Bounds from closed walks for the attractive Hubbard model on the dimerized chain at n = 1

Spin-½ electrons move on an infinite one-dimensional lattice with sites A and B in each cell. Each cell's bonds, with the far end's cell offset in brackets, are of two types:
  α (strong): A–B, with t = 1
  β (weak): B–A(1), with t = 0.7
Each site has two bonds.

  H = −Σ_bonds t T_ij + Σ_sites U d_i,

with T_ij = Σ_σ (c†_iσ c_jσ + h.c.), n_i = n_i↑ + n_i↓ and d_i = n_i↑ n_i↓. Here U = −2. There is n = 1 electron per site, and e is the ground-state energy per site. What do closed walks prove about e and ⟨d⟩?

Bounds are rounded outwards (lower ones down, upper ones up), and quadrature weights so that they add up to 1. Gaps come from the printed bounds, as does the percentage after “at least”, which is rounded down.

The Langer–Mattis bound. The lattice is bipartite, with A on one side and B on the other, so averaging over particle–hole conjugation makes every ⟨n_iσ⟩ = ½. Then b_iσ = (2n_i,−σ − 1)c_iσ has {b, b†} = 1 and ⟨{c, b†}⟩ = 0, so c and b obey Pauli's principle as two orbitals would. Since d = (c†b + b†c)/4 + n_σ/2, H is quadratic in them apart from U/4 per site, and a level ε of the hopping matrix gives the block [[ε, −0.25], [−0.25, 0]] for each spin. Filling the negative levels gives
  e ≥ −0.5 − avg √(ε² + 0.25),
where avg is the mean over that matrix's spectrum. The Fermi sea in a staggered potential ±Δ, averaged over its sign, has ⟨d_i⟩ = ¼ + m_i², m_i being its staggered shift of ⟨n_i↑⟩. With |U|m² ≥ 2Δm − Δ²/|U|,
  e ≤ −0.5 + Δ²/2 − avg √(ε² + Δ²).

At wave number k the levels solve ε² − 1.49 − 1.4 cos k = 0. Let w count the walks of j steps to each site, weighted by the product of their t. Then Σw², averaged over the start, is M_2j = avg ε^2j.
  From A (and likewise B), by j:
    1: 1 on B; 0.7 on B(−1). Σw² = 1.49.
    2: 1.49 on A; 0.7 on A(−1), A(1). Σw² = 3.2001.
    3: 1.98 on B; 1.743 on B(−1); 0.7 on B(1); 0.49 on B(−2). Σw² = 7.688549.
    4: 3.2001 on A; 2.086 on A(−1), A(1); 0.49 on A(−2), A(2). Σw² ≈ 19.424.
    5: 4.6603 on B; 4.32607 on B(−1); 2.429 on B(1); 1.9502 on B(−2); 0.49 on B(2); 0.343 on B(−3). Σw² ≈ 50.494.
Carried on to j = 6, this gives M_2 = 1.49, M_4 = 3.2001, M_6 = 7.688549, M_8 ≈ 19.424, M_10 ≈ 50.494 and M_12 ≈ 133.72. Numbers marked ≈ are rounded from exact fractions, which the later steps use.

In x = ε², the square root has negative even derivatives and positive odd ones. So Gauss's quadrature overestimates its mean, and Radau's, with an extra node at x = 0, underestimates it.
  One Gauss node, at M_2: e ≥ −0.5 − √(1.49 + 0.25) ≥ −1.8191.
  One Radau node, at M_4/M_2 ≈ 2.1477 with weight M_2²/M_4 ≈ 0.69376, and Δ = 0.6: −0.5 + 0.18 − (0.30624) × 0.6 − (0.69376)√(2.1477 + 0.36) gives e ≤ −1.6023.
More nodes are zeros of the orthogonal polynomials P_(j+1) = εP_j − a_j P_(j−1), with a_j = 1.49, 98/149, 12401/14900, 7301/12401, ≈0.90126, ≈0.54369. An equation with ≈ has rounded coefficients, and the nodes solve the exact one. Each sum is of weight × square root, and its bound is certified from unrounded values.
  Gauss, to M_6: 10000x² − 29800x + 12401 = 0 at 0.50005 and 2.47995; 0.50000 × 0.86605 + 0.50000 × 1.65226 ≈ 1.25916, so e ≥ −1.7592.
  Radau, to M_8, Δ = 0.44: x² − 3.5687x + 2.5046 ≈ 0 at 0.96010 and 2.60865; 0.15461 × 0.44000 + 0.43391 × 1.07410 + 0.41148 × 1.67399 ≈ 1.22290, so e ≤ −1.6261.
  Gauss, to M_10: x³ − 4.47x² + 5.1903x − 1.1176 ≈ 0 at 0.27756, 1.49000 and 2.70244; 0.33334 × 0.72633 + 0.33333 × 1.31909 + 0.33333 × 1.71827 ≈ 1.25456, so e ≥ −1.7546.
  Radau, to M_12, Δ = 0.39: x³ − 5.0137x² + 7.1306x − 2.4793 ≈ 0 at 0.51509, 1.75336 and 2.74523; 0.08491 × 0.39000 + 0.32658 × 0.81682 + 0.29621 × 1.38038 + 0.29230 × 1.70215 ≈ 1.20629, so e ≤ −1.6302.
Walks of 16 steps give −1.7540 ≤ e ≤ −1.6312, and of 24 or 32 steps give −1.7539 ≤ e ≤ −1.6316, in <0.1 s. By Radau's rule the lower formula is at most −1.7538.

Anderson's bound instead spreads one cell of H − μN over equivalent terms of an operator h on the sites A0 B0 A1 B1 A2 B2, numbered from 1, and takes its lowest level over all particle numbers. Sites are named by position, so B1 is site B of cell 1. The best weights, at μ = −0.92, round to
  h = −0.26(T_12 + T_56)/2 − 0.74 T_34 − 0.7(T_23 + T_45)/2 − 0.1(d_1 + d_6)/2 − 1.02(d_2 + d_5)/2 − 2.88(d_3 + d_4)/2 + 0.45(n_2 + n_5)/2 + 1.39(n_3 + n_4)/2.
With 0, 1, 2, … electrons the lowest levels are about 0.00, −0.30, −1.18, −1.28, −1.49, −1.55, −1.647, −1.599, −1.59, −1.44, −1.40, −0.57, −0.32. The proved minimum gives e ≥ [−1.6474 − 0.92 × 2]/2 = −1.7437.
Below, U varies, and the best bounds' gap is relative to U/2 minus the upper bound.
U | Langer–Mattis | cluster | upper bound | gap
−0.5 | −1.2609 | −1.2895 | −1.2513 | 0.96%
−1 | −1.4118 | −1.4302 | −1.3764 | 4.0%
−2 | −1.7539 | −1.7437 | −1.6316 | 18%
−4 | −2.5441 | −2.4924 | −2.3569 | 38%
−8 | −4.3335 | −4.2750 | −4.1843 | 49%
The cluster is better at U = −2, −4 and −8. At large |U| the two formulas tend to U/2 − 2.98/|U| and U/2 − 1.49/|U|.

At U = −2, a matrix-product state of bond dimension 100 improves the upper bound to −1.7194, so at least 71% of the gap between the two 32-step bounds lies on the upper side. Thus −1.7437 ≤ e ≤ −1.7194. The lower bound comes from the cluster, as worked above. Since e is concave in U with slope ⟨d⟩, the chord to U = −1 gives ⟨d⟩ ≥ (−1.4118 + 1.7194)/1 ≥ 0.307, and that to U = −4 gives ⟨d⟩ ≤ (−1.7194 + 2.4924)/2 ≤ 0.387. Uncertified, the lower formula's slope is 0.364, and the best trial state has 0.342.